A Delsarte–Yudin test of the roots of E₇ as a ground state of 1/r² on S⁶

N = 126 classical particles lie on the unit sphere in ℝ⁷, and r is the chord between two. The energy E sums 1/r² over all 7875 pairs, and E₀ is its minimum. The candidate is the roots of E₇, normalized.

Bounds are rounded outwards (lower ones down, upper ones up). Unlike other decimals, differences from a bound (also as percentages) use its printed value.

The Coxeter number is 18, so there are 7 × 18 roots. Each has its negative, 2 × 18 − 4 = 32 roots at 60°, as many at 120°, and the rest at 90°.

With t = x·y = 1 − r²/2, a pair has f(t) = 1/(2 − 2t). The zonal polynomials of S⁶ are P₁ = t, P₂ = (7t² − 1)/6, P₃ = (3t³ − t)/2, P₄ = (33t⁴ − 18t² + 1)/16, P₅ = (143t⁵ − 110t³ + 15t)/48, P₆ = (143t⁶ − 143t⁴ + 33t² − 1)/32, P₇ = (221t⁷ − 273t⁵ + 91t³ − 7t)/32, … Decimals are calculated from unrounded values, and then rounded.
t | partners n | f | P₂ | P₃ | P₄ | P₅
−1 | 1 | 1/4 | 1 | −1 | 1 | −1
−1/2 | 32 | 1/3 | 1/8 | 1/16 | −23/256 | 19/512
0 | 60 | 1/2 | −1/6 | 0 | 1/16 | 0
1/2 | 32 | 1 | 1/8 | −1/16 | −23/256 | −19/512
So E/N = ½ Σ n f = 875/24. The candidate's structure factors S_k = 1 + Σ n P_k are S₁ = 0, S₂ = 0, S₃ = 0, S₄ = 0, S₅ = 0, S₆ = 39/32, S₇ = 0, so it's a 5-design. Any configuration's S_k are sums of squares, and for h = Σ c_k P_k,
2E/N = 126c₀ − h(1) + Σ n (f − h) + Σ_(k≥1) c_k S_k.
A bound needs h ≤ f and c₁, c₂, … ≥ 0.

Interpolating f at its own −1, −1/2, −1/2, 0, 0, 1/2, 1/2 gives Newton coefficients 1/4, 1/6, 1/9, 1/9, 1/9, 2/9, 4/9, and h = 5063/8316 + (155/198) P₁ + (5023/6006) P₂ + (88/117) P₃ + (160/297) P₄ + (128/429) P₅ + (128/1287) P₆. It proves E₀/N ≥ 36.3977, and misses the candidate by (c₆S₆)/2 ≈ 0.0606.

In an ideal 6-design, the 125 partners would have Σt = −1, Σt² = 17, Σt³ = −1, Σt⁴ = 5, Σt⁵ = −1, Σt⁶ = 19/11. Radau quadrature puts them at −1 and the roots of 55t³ + 9t² − 15t − 1, that is at −1, −0.5799, −0.0651, 0.4814, with weights 0.38, 23.76, 64.78, 36.08. Let h touch f nearby. The divided differences of f at −1, −7/12, −7/12, −1/15, −1/15, 7/15, 7/15 start, order by order, with 1/4, 3/19, 36/361, 135/1444, 2025/23104, 30375/184832, 0.3081345.
Newton's products expand as
t + 1 = 1 + P₁
(t + 1)(t + 7/12) = 61/84 + (19/12) P₁ + (6/7) P₂
(t + 1)(t + 7/12)² = 655/1008 + (265/144) P₁ + (13/7) P₂ + (2/3) P₃
(t + 1)(t + 7/12)²(t + 1/15) = 463/1512 + (32/27) P₁ + (17399/9240) P₂ + (67/45) P₃ + (16/33) P₄
(t + 1)(t + 7/12)²(t + 1/15)² = 4303/22680 + (28643/35640) P₁ + (23831/15400) P₂ + (120253/70200) P₃ + (184/165) P₄ + (48/143) P₅
(t + 1)(t + 7/12)²(t + 1/15)²(t − 7/15) = 49157/1871100 + (3853/24300) P₁ + 0.4338967 P₂ + (393457/526500) P₃ + (6217/7425) P₄ + (8/13) P₅ + (32/143) P₆
So h = 0.6071764 + 0.7726482 P₁ + 0.812149 P₂ + 0.7046074 P₃ + 0.4837609 P₄ + 0.2447838 P₅ + 0.06895319 P₆. The slack f − h = (455625/1478656)(t + 1)(t + 7/12)²(t + 1/15)²(t − 7/15)²/(1 − t) is nonnegative on [−1, 1). Hence E₀/N ≥ (126c₀ − h(1))/2 ≈ (126 × 0.6071764 − 1123/304)/2, and
36.4050 ≤ E₀/N ≤ 36.4584.

These bounds differ by 0.0534, which is 2.1% of the 2.60 saved over random positions. Of the slack, 3.8% comes from t = −1/2, 5.7% from t = 0, 11.6% from t = 1/2 and 78.9% from S₆. The candidate is not a ground state: numerical descent reaches a verified E/N ≤ 36.4548, which is below the candidate's E/N by 0.0035, or 6.6% of the gap. So 36.4050 ≤ E₀/N ≤ 36.4548.

Lower degrees give 31.0 (degree 1, contacts at −0.008), 33.4 (degree 2, contacts at −1, 0.129), 35.60 (degree 3, contacts at −0.395, 0.344), 36.08 (degree 4, contacts at −1, −0.271, 0.41) and 36.388 (degree 5, contacts at −0.619, −0.087, 0.476).